Temple's bound for an excited level of BeH₆⁹⁺ as a piece of the simple cubic lattice

Nuclei 1–7, of charges 1, 1, 4, 1, 1, 1, 1, are fixed at (0,0,1), (0,1,1), (0,2,1), (1,1,1), (2,1,0), (2,1,1) and (2,1,2). An electron in ℝ³, at distances r₁, …, r₇ from them, has H = −½Δ − 1/r₁ − 1/r₂ − 4/r₃ − 1/r₄ − 1/r₅ − 1/r₆ − 1/r₇ in atomic units. We enclose the lowest level E that transforms like z under Cs, about the centroid, from a trial function's mean ⟨H⟩ and variance σ².

Bounds are rounded outwards (lower ones down, upper ones up), and gaps come from the printed numbers. Each basis's ⟨H⟩ and Eckart's numerator are rounded up, and ρ and Eckart's denominator down.

The point group Cs makes the sites within {5,7} equivalent. The distances, which the sums use unrounded, are
site | to 1 | to 2 | to 3 | to 4 | to 5 | to 6 | to 7 | others' charge/distance, summed
1 | 0 | 1 | 2 | 1.41 | 2.45 | 2.24 | 2.45 | 4.97
2 | 1 | 0 | 1 | 1 | 2.24 | 2 | 2.24 | 7.39
3 | 2 | 1 | 0 | 1.41 | 2.45 | 2.24 | 2.45 | 3.47
4 | 1.41 | 1 | 1.41 | 0 | 1.41 | 1 | 1.41 | 6.95
5 | 2.45 | 2.24 | 2.45 | 1.41 | 0 | 1 | 2 | 4.70
6 | 2.24 | 2 | 2.24 | 1 | 1 | 0 | 1 | 5.74

All trial functions below have E's symmetry. If ρ is at most the next level of that symmetry, then ⟨(H−E)(H−ρ)⟩ ≥ 0, so E ≥ ⟨H⟩ − σ²/(ρ − ⟨H⟩) once ⟨H⟩ < ρ. Birman–Schwinger with N Sturmian shells on each of the 7 sites and a bounded tail certifies these floors under the first three such levels:
N | lowest | second | third | time
2 | −8.11 | −8.04 | −6.47 | 30 ms
4 | −5.71 | −4.91 | −4.13 | 30 ms
6 | −5.41 | −4.57 | −3.81 | 90 ms
8 | −5.37 | −4.52 | −3.78 | 0.4 s
10 | −5.350 | −4.496 | −3.766 | 2.4 s
So take ρ = −4.5.

Now give each site Gaussians with exponents 0.05×2.5ʲ, j = 0–32 for s, 0–16 for p, 0–7 for d and 2–5 for f, and keep their combinations of that symmetry; the interval integrals take 25 s. Temple uses the Ritz vector, and Lehmann's bound is Temple's maximized over the basis, which grows in j or in angular momentum, whichever gives the smaller σ². The split is the percentage of σ² within 0.05 of a site, from 0.05 to 0.5, and beyond 0.5 (uncertified).
basis | size | ⟨H⟩ | σ² ≤ | split | Temple | Lehmann | its gap/(−E)
s, j≤4 | 5 | −4.339 | 1.43 | 22/36/42 | none | none | –
sp, j≤4 | 45 | −5.281 | 0.720 | 5/62/33 | −6.21 | −5.97 | 13%
sp, j≤7 | 72 | −5.304 | 0.230 | 13/18/69 | −5.60 | −5.56 | 4.8%
spd, j≤7 | 192 | −5.3408 | 0.0544 | 50/34/16 | −5.406 | −5.390 | 0.92%
spd, j≤11 | 228 | −5.3409 | 0.0143 | 29/11/60 | −5.358 | −5.354 | 0.25%
spdf, j≤11 | 316 | −5.34155 | 0.00471 | 85/3/12 | −5.3472 | −5.3438 | 0.042%
spdf, j≤16 | 361 | −5.34155 | 0.00107 | 38/9/53 | −5.3429 | −5.3427 | 0.022%
spdf, j≤21 | 366 | −5.341551 | 0.000708 | 7/13/80 | −5.34240 | −5.34229 | 0.014%
spdf, j≤26 | 371 | −5.341551 | 0.000670 | 1/14/85 | −5.34235 | −5.34224 | 0.013%
spdf, j≤32 | 377 | −5.341551 | 0.000667 | 1/14/85 | −5.34235 | −5.34224 | 0.013%
In the last row Temple's bound is 0.000667/0.842 ≈ 0.00079 under ⟨H⟩, and beats the Sturmian floor −5.350.

Raising the top exponent from 1192 to 116415 divides σ² by 4.4 and lifts Temple's bound by 0.0043, while the unrounded ⟨H⟩ moves by 1×10⁻⁷. In the row spdf, j≤11, Lehmann's vector cuts Temple's error, measured from −5.341551, 2.5-fold although only 95% of it is the wanted state; 5% is the last row's second Ritz state, at −4.48.

Leaving out some of the 377 functions moves the two unrounded bounds as follows:
left out | ⟨H⟩ rises by | Lehmann falls by
j>11 | 1.3×10⁻⁷ | 0.0015
exponents up to 0.125 | 2.0×10⁻⁶ | 1.8×10⁻⁵
p | 0.050 | 0.12
d | 0.011 | 0.060
f | 0.00065 | 0.0092
those on {1} | 3.6×10⁻⁵ | 0.00081
those on {2} | 0.0010 | 0.018
those on {3} | 0.053 | 0.047
those on {4} | 0.00095 | 0.012
those on {5,7} | 0.0018 | 0.0025
those on {6} | 2.9×10⁻⁵ | 0.00082

The second level's floor from N = 2, −8.04, is under E itself and can't serve as ρ. With ρ = −4.91 from N = 4, Temple's last gap would be 0.0015 in place of 0.00079. Lehmann's method with two levels under ρ = −3.77 gives E ≥ −5.34192. Its floor for the second level of this symmetry, with the second Ritz value, puts that level in [−4.48455, −4.48427], which is [0.85700, 0.85765] above E. By Eckart's inequality, at most (⟨H⟩ − E)/(ρ − E) ≤ 0.00037/0.841 ≤ 0.00044 of the last Ritz vector's squared norm lies outside the true state. Altogether −5.34192 ≤ E ≤ −5.341551.